An organic radical with 4 nuclei, in a field

An electron spin 1/2 has H = 40 Sᶻ + Σ A S·I (model values, MHz) with 2 × ¹⁴N (I = 1, A = 4) and 2 × ¹H (I = 1/2, A = 2). Bound the lowest energy E at M = Sᶻ + Σ Iᶻ = 1/2 and 3/2.

Bounds are rounded outwards (lower ones down, upper ones up), and the pieces' minima and the coefficients in Hψ/ψ are rounded down. Gains and percentages come from the printed bounds.

A star of bonds has no sign problem, so by Perron–Frobenius each group's total spin K is maximal in the lowest state, K = (2, 1). Give each a piece A S·K + βSᶻ − μm, with m = Sᶻ + Kᶻ. These sum to H − μM if Σβ = 40 + μ, and then E ≥ μM + the sum of their minima. Their lower Breit–Rabi levels are −A/4 − μm − ½√(A²(K+½)² + 2Aβm + β²), or AK/2 ± β/2 − μm in the stretched states m = ±(K+½). With μ = 0, β = (29, 11) gives E ≥ −18.952 − 6.665 = −25.617 at every M.

Barta's bound is E ≥ min Hψ/ψ for any ψ > 0, with the off-diagonal elements made negative. View a group as 2K qubits with n up, and take ψ = Π zⁿ. To the diagonal energy, flip-flops add −Σ|A|z(2K − n)/2 with the electron up, and −Σ|A|n/(2z) with it down.

M = 1/2. The basis state Sᶻ = −1/2, Kᶻ = (2, −1) gives E ≤ −(40 + 4×2 − 2×1)/2 = −23. With μ = −1.75 the minima are:
  A = 4, β = 35.25, at m = 3/2: −1 + 2.625 − ½√(10² + 423 + 35.25²) ≥ −19.385
  A = 2, β = 3, at m = −3/2 (stretched): 1 − 1.5 − 2.625 ≥ −3.125
So E ≥ −19.385 − 3.125 − 0.875 = −23.385. With z = (7.19, 1), Hψ/ψ is at least:
  electron up, Σn = 3: −44.52 + 16.38n₁ + 2n₂, least at (1, 2): −24.14
  electron down, Σn = 4: −15 − 2.279n₁ − 2n₂, least at (4, 0): −24.116
So E ≥ −24.14 by Barta. Diagonalizing 6 states certifies [−23.38164, −23.38163], with ⟨Kᶻ⟩ ≈ (1.96, −0.97).

M = 3/2. The basis state Sᶻ = −1/2, Kᶻ = (2, 0) gives E ≤ −(40 + 4×2)/2 = −24. With μ = −1 the minima are:
  A = 4, β = 26, at m = 3/2: −1 + 1.5 − ½√(10² + 312 + 26²) ≥ −15.993
  A = 2, β = 13, at m = −1/2: −0.5 − 0.5 − ½√(3² − 26 + 13²) ≥ −7.165
So E ≥ −15.993 − 7.165 − 1.5 = −24.658. With z = (11.44, 23.87), Hψ/ψ is at least:
  electron up, Σn = 4: −124.26 + 24.88n₁ + 24.87n₂, least at (2, 2): −24.76
  electron down, Σn = 5: −15 − 2.175n₁ − 1.042n₂, least at (4, 1): −24.742
So E ≥ −24.76 by Barta. Diagonalizing 5 states certifies [−24.40482, −24.40481], with ⟨Kᶻ⟩ ≈ (1.97, 0.02).

Each bound's distance from the upper end of E's enclosure, relative to that end's gain below the basis state. The last two bounds optimize a log ψ that is quadratic in the n's:
M | gain | pieces | Barta | quadratic, lower | quadratic, upper
1/2 | 0.38163 | 0.88% | 199% | −23.38169 (0.016%) | −23.38162 (<0.01%)
3/2 | 0.40481 | 63% | 88% | −24.40482 (<0.01%) | −24.40481 (<0.01%)